Valence bonds for a Heisenberg magnet on a graph of five sites and seven bonds

Site i has spin sᵢ and spin vector Sᵢ (ħ = 1). Enclose the lowest level E₀ of total spin 1/2, for
  (a) H = 2S₁·S₂ + S₁·S₃ + S₁·S₄ + 2S₂·S₅ + 2S₃·S₄ + S₃·S₅ + S₄·S₅, with all spins 1/2
  (b) H = 3S₁·S₂ + S₁·S₃ + S₁·S₄ + 3S₂·S₅ + 3S₃·S₄ + S₃·S₅ + S₄·S₅, with all spins 1/2
  (c) H = S₁·S₂ + 3S₁·S₃ + 3S₁·S₄ + S₂·S₅ + S₃·S₄ + 2S₃·S₅ + 2S₄·S₅, with all spins 1/2

Bounds, including those on percentages, are rounded outwards (lower ones down, upper ones up). Percentages come from the rounded numbers as printed.

(a) Let (i j) be the singlet ↑ᵢ↓ⱼ − ↓ᵢ↑ⱼ, and let the unpaired spin point up. A basis is a = (1 2)(3 4), b = (2 3)(4 5), c = (1 2)(4 5), d = (1 4)(2 3), e = (2 5)(3 4). The operator Tᵢⱼ = ½ − 2Sᵢ·Sⱼ is 1 minus the swap, and crossed bonds reduce by (1 3)(2 4) = (1 2)(3 4) + (1 4)(2 3) and (1 3)↑₂ = (1 2)↑₃ + (2 3)↑₁. It turns a, b, c, d, e into
  T₁₂: 2a, −c, 2c, −a, −a
  T₁₃: a + d, b + c, b + c, a + d, −a − b − c − d
  T₁₄: −d, −d, a + b + c + d + e, 2d, a + b + c + d + e
  T₂₅: −e, −e, a + b + c + d + e, a + b + c + d + e, 2e
  T₃₄: 2a, −e, −a, −a, 2e
  T₃₅: a + c, b + e, a + c, −a − b − c − e, b + e
  T₄₅: −c, 2b, 2c, −b, −b
Here H = 5/2 + K/2 with K = −2T₁₂ − T₁₃ − T₁₄ − 2T₂₅ − 2T₃₄ − T₃₅ − T₄₅, and
  Ka = −10a + 2e
  Kb = −4b + c + d + 3e
  Kc = −2a − 4b − 11c − 3d − 3e
  Kd = 2a − c − 5d − e
  Ke = 2a − 10e

The characteristic polynomial is x⁵ + 40x⁴ + 616x³ + 4544x² + 16000x + 21504 = (x + 4)(x + 8)(x + 12)(x² + 16x + 56). The factor x² + 16x + 56 first vanishes at −8 − 2√2 ≈ −10.83. The lowest root is −12. Hence E₀ = −7/2 = −3.5. The best single pairing, (2 5)(3 4), has −3, so resonance supplies about 14% of E₀. An eigenvector is −a + e.

(b) Here H = 13/4 + K/2 with K = −3T₁₂ − T₁₃ − T₁₄ − 3T₂₅ − 3T₃₄ − T₃₅ − T₄₅, and
  Ka = −14a + 3e
  Kb = −4b + 2c + d + 5e
  Kc = −2a − 5b − 14c − 4d − 4e
  Kd = 3a − b − 2c − 6d − 2e
  Ke = 3a − 14e

The characteristic polynomial is x⁵ + 52x⁴ + 1026x³ + 9524x² + 41309x + 67320 = (x + 5)(x + 11)(x + 17)(x² + 19x + 72). The factor x² + 19x + 72 first vanishes at −19/2 − √73/2 ≈ −13.77. The lowest root is −17. Hence E₀ = −21/4 = −5.25. The best single pairing, (2 5)(3 4), has −9/2, so resonance supplies about 14% of E₀. An eigenvector is −a + e.

(c) Here H = 13/4 + K/2 with K = −T₁₂ − 3T₁₃ − 3T₁₄ − T₂₅ − T₃₄ − 2T₃₅ − 2T₄₅, and
  Ka = −9a + e
  Kb = −9b − 2c + 3d
  Kc = −5a − 7b − 15c − 4d − 4e
  Kd = 3b + c − 10d + e
  Ke = a − 9e

The characteristic polynomial is x⁵ + 52x⁴ + 1048x³ + 10236x² + 48424x + 88640 = (x + 8)(x + 10)(x³ + 34x² + 356x + 1108). At x = −16.47 − u, x³ + 34x² + 356x + 1108 is −(u³ + 15.41u² + 49.8227u + 0.116…), which has no zero for u ≥ 0, and at x = −16.46 it has the other sign, about 0.38. The factor x + 10 vanishes at −10 and x + 8 vanishes at −8. So the lowest root lies between −16.47 and −16.46. Hence −4.985 ≤ E₀ ≤ −4.98. The best single pairing, (1 4)(3 5), has −15/4, so resonance supplies between 24% and 25% of E₀.